Choosing moments to bound the energy of a triakis tetrahedron in the attractive Hubbard model

The eight sites have one orbital each, and the 18 bonds are 1–2–3–4, 1–3, 1–4, 1–5, 1–6, 1–7, 2–4, 2–5, 2–6, 2–8, 3–5, 3–7, 3–8, 4–6, 4–7 and 4–8. The Hamiltonian is H = −Σ tᵢⱼhᵢⱼ + U Σ nᵢ↑nᵢ↓, where hᵢⱼ = Σσ (c†ᵢσ cⱼσ + h.c.) hops along a bond. The hopping tᵢⱼ is 0.5 on 1–2, 1–3, 1–4, 2–3, 2–4 and 3–4, and 1 on the other bonds, with U = −2.

E₀ is the lowest energy of this finite lattice model with six electrons. Which of 10 families of constraints raise a lower bound on it most cheaply?

Bounds are rounded outwards (lower ones down, upper ones up). Unless stated otherwise, gaps and percentages come from the printed numbers.

The one-electron levels are −3.842, −0.781 (three times), 1.281 (three times) and 2.342, so six free electrons leave an open shell, with four in the three orbitals at −0.781, at a total of −10.81. With the interaction, the best determinant found gives E₀ ≤ −13.5144, and a Lanczos vector of spin 0 over 3136 determinants gives E₀ ≤ −14.0285. Their difference, 0.5141, serves as the correlation energy.

A ground state makes the matrix ⟨A†B⟩ positive semidefinite for A, B in any list of operators, and has ⟨A†(Σnᵢ − 6)⟩ = 0, so the least ⟨H⟩ under these conditions is a lower bound. The first list has 1, cᵢσ, nᵢ, nᵢ↑nᵢ↓, cᵢ↑cᵢ↓, the spins Sᵢ and their adjoints. Averaging over spin rotations and the 24 permutations of the sites that preserve H leaves 30 unknown moments, and the bound is −16.8078, which up to rounding is the free value plus U for three pairs. No state has the optimal moments found. They make site 1 empty, single and double with probabilities p₀ = 0.655, p₁ = 0.000 and p₂ = 0.345, for which Cauchy–Schwarz limits √(⟨h₁₂⟩² + ⟨h₁₃⟩² + ⟨h₁₄⟩² + ⟨h₁₅⟩² + ⟨h₁₆⟩² + ⟨h₁₇⟩²) to √(8p₁)(√p₀ + √p₂) = 0.00, yet they have √(0.369² + 0.369² + 0.369² + 0.808² + 0.808² + 0.808²) = 1.54.

At site 5 the equations of motion are
  [c₅↑, H] = −c₁↑ − c₂↑ − c₃↑ − 2n₅↓c₅↑,
  [n₅↓c₅↑, H] = −2n₅↓c₅↑ − (n₅↓c₁↑ − S⁻₅c₁↓ + c†₁↓c₅↑c₅↓) − (n₅↓c₂↑ − S⁻₅c₂↓ + c†₂↓c₅↑c₅↓) − (n₅↓c₃↑ − S⁻₅c₃↓ + c†₃↓c₅↑c₅↓).
They suggest some of these 10 candidates, each taken together with adjoints, spin-rotated images and i ↔ j:
- Hubbard operators: nᵢ↓cᵢ↑ on the 8 sites
- spin-flip hops: c†ᵢ↑cⱼ↓ on the 18 bonds
- singlet pairs: cᵢ↑cⱼ↓ − cᵢ↓cⱼ↑ on the 18 bonds
- charge-dressed electrons: nᵢcⱼ↑ on the 18 bonds
- pair-dressed holes: c†ⱼ↓cᵢ↑cᵢ↓ on the 18 bonds
- assisted hops: Σσ (nᵢ,−σ − ½)c†ᵢσ cⱼσ on the 18 bonds
- distant charge dressings: nᵢcₖ↑ on the 10 pairs i, k two bonds apart
- distant pair dressings: c†ₖ↓cᵢ↑cᵢ↓ on the 10 pairs i, k two bonds apart
- two-site density matrices: ρ ⪰ 0 on the 18 bonds
- stationarity conditions: ⟨[H, A†B]⟩ = 0, true of any eigenstate, for A and B of the form cᵢ↑ or nᵢ↓cᵢ↑

Each round tries every candidate left. The table gives the share of the remaining gap that it closes, and in brackets the moments that it adds. Of those that close at least 2% and a third of the round's largest share, the best per added moment is kept. A row ends when its family is kept. Nothing tried in round 6 reaches 2%, so we stop there. Figures for sets whose bounds aren't printed use unrounded values.

candidate | round 1 | round 2 | round 3 | round 4 | round 5 | round 6
Hubbard operators | 78% (10)
spin-flip hops | 39% (30) | 0% (27) | 0% (27) | 0% (27) | 0% (24) | 0% (19)
singlet pairs | 0% (21) | 0% (18) | 0% (18) | <0.1% (14) | 0% (14) | 0% (11)
charge-dressed electrons | 0% (48) | 24% (51) | 34% (50) | 45% (70)
pair-dressed holes | 0% (45) | 8% (54) | 15% (81) | 17% (92) | 51% (74)
assisted hops | 41% (102) | 0% (95) | 0% (90) | 0% (90) | 0% (83) | 0% (71)
distant charge dressings | 0% (25) | 28% (27)
distant pair dressings | 0% (22) | 15% (27) | 43% (36)
two-site density matrices | 27% (5) | 0% (0) | 0% (0) | 0.2% (0) | 0% (0) | 0% (0)
stationarity conditions | 0% (10) | 0% (8) | <0.1% (8) | 1% (8) | 0.1% (8) | 0.3% (8)

round | added | moments | largest block | seconds for the kept set | E₀ ≥ | gap/correlation energy
1 | Hubbard operators | 40 | 4 | 0.05 | −14.6457 | 120%
2 | distant charge dressings | 67 | 9 | 0.08 | −14.4720 | 86%
3 | distant pair dressings | 103 | 14 | 0.1 | −14.2830 | 50%
4 | charge-dressed electrons | 173 | 21 | 0.3 | −14.1675 | 27%
5 | pair-dressed holes | 247 | 30 | 0.6 | −14.0971 | 13%

The distant charge dressings work together with the Hubbard operators: they raise the bound by under 0.001 in round 1, but by 0.1737 in round 2. Once the Hubbard operators are in, the gain from assisted hops falls from 1.150 to under 0.001. Leaving one family out of the final set multiplies its gap by 1.60 (Hubbard operators), 1.79 (distant charge dressings), 1.83 (distant pair dressings), 3.1 (charge-dressed electrons) and 2.0 (pair-dressed holes).

Here are some uncertified moments of the optima found, beside the symmetry-averaged trial state's.

moment | round 1 | round 2 | round 5 | trial state
⟨n₁⟩ | 0.662 | 0.666 | 0.634 | 0.623
⟨n₅⟩ | 0.838 | 0.834 | 0.866 | 0.877
⟨n₁↑n₁↓⟩ | 0.201 | 0.203 | 0.166 | 0.156
⟨n₅↑n₅↓⟩ | 0.307 | 0.299 | 0.297 | 0.298
⟨h₁₂⟩ | 0.370 | 0.365 | 0.378 | 0.385
⟨h₁₅⟩ | 0.790 | 0.780 | 0.772 | 0.770

The mean occupations per one-electron orbital, each rounded on its own, are:

level | round 1 | round 2 | round 5 | trial state
−3.842 | 1.988 | 1.977 | 1.976 | 1.974
−0.781 | 1.308 | 1.298 | 1.292 | 1.293
1.281 | 0.027 | 0.039 | 0.041 | 0.041
2.342 | 0.007 | 0.013 | 0.025 | 0.024

With the multipliers checked in interval arithmetic, the families kept give −14.0971 ≤ E₀ ≤ −14.0285. For other values of U, here is the bracket with the first list and Hubbard operators, and the share of it that one more family closes.

U | −8 | 1 | 2 | 4 | 8 | 16
E₀ ≤ | −27.705 | −9.911 | −9.196 | −8.164 | −7.018 | −6.089
E₀ ≥ | −28.757 | −10.389 | −10.025 | −9.441 | −8.672 | −7.893
spin-flip hops | 0% | 0% | 0% | 0% | 0% | 0%
singlet pairs | 0% | 0% | 0% | 0% | 0% | 0%
charge-dressed electrons | 36% | 12% | 10% | 8% | 8% | 10%
pair-dressed holes | 15% | 3% | 3% | 3% | 2% | 2%
assisted hops | 6% | 0% | 0% | 0% | 0.1% | 5%
distant charge dressings | 11% | 22% | 18% | 13% | 9% | 6%
distant pair dressings | 9% | 16% | 12% | 7% | 4% | 2%
two-site density matrices | 4% | 0% | 0% | 0% | 0% | 0.4%
stationarity conditions | 2% | <0.1% | 0.1% | 0.1% | 0% | <0.1%